Diffusion coefficient of a generalized exclusion process with up to 2 particles a site

Each site of an infinite chain holds 0 to 2 particles. Strings of adjacent sites change at these rates:
10 ⇌ 01: 1 both ways
11 ⇌ 02: 1 both ways
20 ⇌ 11: 1 both ways
21 ⇌ 12: 4 both ways
In equilibrium the sites are independent, and 0, 1, 2 have probabilities 9/13, 3/13, 1/13. Particles are conserved, so there is no gap: if nothing else is conserved, hydrodynamics predicts that a wave of small wave number k relaxes at the rate Dk². Bound the Green–Kubo coefficient D.

Bounds are rounded outwards (lower ones down, upper ones up). Percentages come from the printed bounds, and the one after “at least” is rounded down.

The density is 5/13, and the particle number's variance per site is χ = 66/169. By the Varadhan–Spohn formula, Dχ is the infimum of ΣPc(d + δG)². The sum is over the forward moves, of probability P, rate c and particle displacement d, and δG is the change in any weighted count G of local patterns. G = 0 gives Dχ ≤ (27/169) + (9/169) + (9/169) + (3/169)(4) = 57/169, so D ≤ 19/22.

Upper bounds. Let N count a pattern, with * for any site. Scaling one count optimally removes b²/A, where b = ΣPc·d·δG and A = ΣPc·δG². For G = N(12) − N(21), the flux Pc, in units of 1/28561, splits by (d, δG) as (1, −1): 864, (1, 0): 6096, (1, 1): 1674, (1, 2): 999. The distinct gains from a pattern of up to 3 sites that contains no 0, alone or less its mirror image:
G | b | A | D ≤
N(12) | 108/2197 | 0.08256 | 0.7887
N(112) | 324/28561 | 0.02864 | 0.8522
N(122) | 108/28561 | 0.008633 | 0.8594
N(12) − N(21) | 216/2197 | 0.2288 | 0.7555
N(112) − N(211) | 648/28561 | 0.05494 | 0.8397
N(122) − N(221) | 216/28561 | 0.01299 | 0.8524
Together, N(12) − N(21) and N(1*2) − N(2*1) have A = [[6534,−1188], [−1188,4752]]/28561 and b = (216/2197, 0). The weights −A⁻¹b = (−104/231, −26/231) remove b·A⁻¹b, and give D ≤ 0.7503.

Lower bounds. Take other reversible rates a, of either sign, on the same moves, such that forward minus backward rates in a window equal h(window less its last site) − h(window less its first). Then ΣPa·δG = 0 for every G, and Cauchy–Schwarz gives Dχ ≥ (ΣPad)²/Σ(Pa²/c).
With each rule padded to 2 sites, take a = 3 for 10→01, 4 for 11→02, 4 for 20→11, 1 for 21→12. Then h = 3[1] + 4[2], where brackets test a pattern. So Dχ ≥ (12/13)²/(2127/676), and D ≥ 0.6934.
With each rule padded to 4 sites, take a = 7 for 0100→0010, 7 for 0101→0011, 5 for 0102→0012, 7 for 1100→1010, 7 for 1101→1011, 5 for 1102→1012, 5 for 2100→2010, 5 for 2101→2011, 3 for 2102→2012, 8 for 0110→0020, 11 for 0111→0021, 13 for 0112→0022, 6 for 1110→1020, 9 for 1111→1021, 11 for 1112→1022, 3 for 2110→2020, 6 for 2111→2021, 8 for 2112→2022, 8 for 0200→0110, 6 for 0201→0111, 3 for 0202→0112, 11 for 1200→1110, 9 for 1201→1111, 6 for 1202→1112, 13 for 2200→2110, 11 for 2201→2111, 8 for 2202→2112, 6 for 0210→0120, 14 for 0211→0121, 8 for 0212→0122, 14 for 1210→1120, 22 for 1211→1121, 16 for 1212→1122, 8 for 2210→2120, 16 for 2211→2121, 10 for 2212→2122. Then h = 7[*1*] − 2[*12] + 8[*2*] + 3[*21] + 5[*22] + 2[1*2] − 5[111] − 10[112] + 3[12*] + 5[121] − 5[122] + 2[2*1] + 5[2*2] − 2[21*] − 10[211] − 5[212] + 5[22*] − 5[221] − 10[222]. So Dχ ≥ (4665/2197)²/(443640/28561), and D ≥ 0.7432.

Optimizing over all patterns, or all such rates, within a window:
sites | independent choices of a | D ≥ | D ≤ | seconds
2 | 2 | 0.6936 | 0.7555 | <0.01
3 | 2 | 0.6936 | 0.7496 | 0.01
4 | 8 | 0.7435 | 0.74868 | 0.1
5 | 16 | 0.7447 | 0.74854 | 0.9
6 | 54 | 0.74779 | – | 0.6

So 0.74779 ≤ D ≤ 0.74854, a width of 0.10% of the upper bound. The uncorrelated estimate G = 0 is too high by at least 15%. With the same rates at other densities (a on 5 sites, G on 4):
density | bound from G = 0 | D ≥ | D ≤
29/757 | 0.9392 | 0.9352 | 0.9354
11/91 | 0.8729 | 0.8466 | 0.8473
1 | 1.167 | 0.8983 | 0.9242
21/13 | 1.955 | 1.745 | 1.786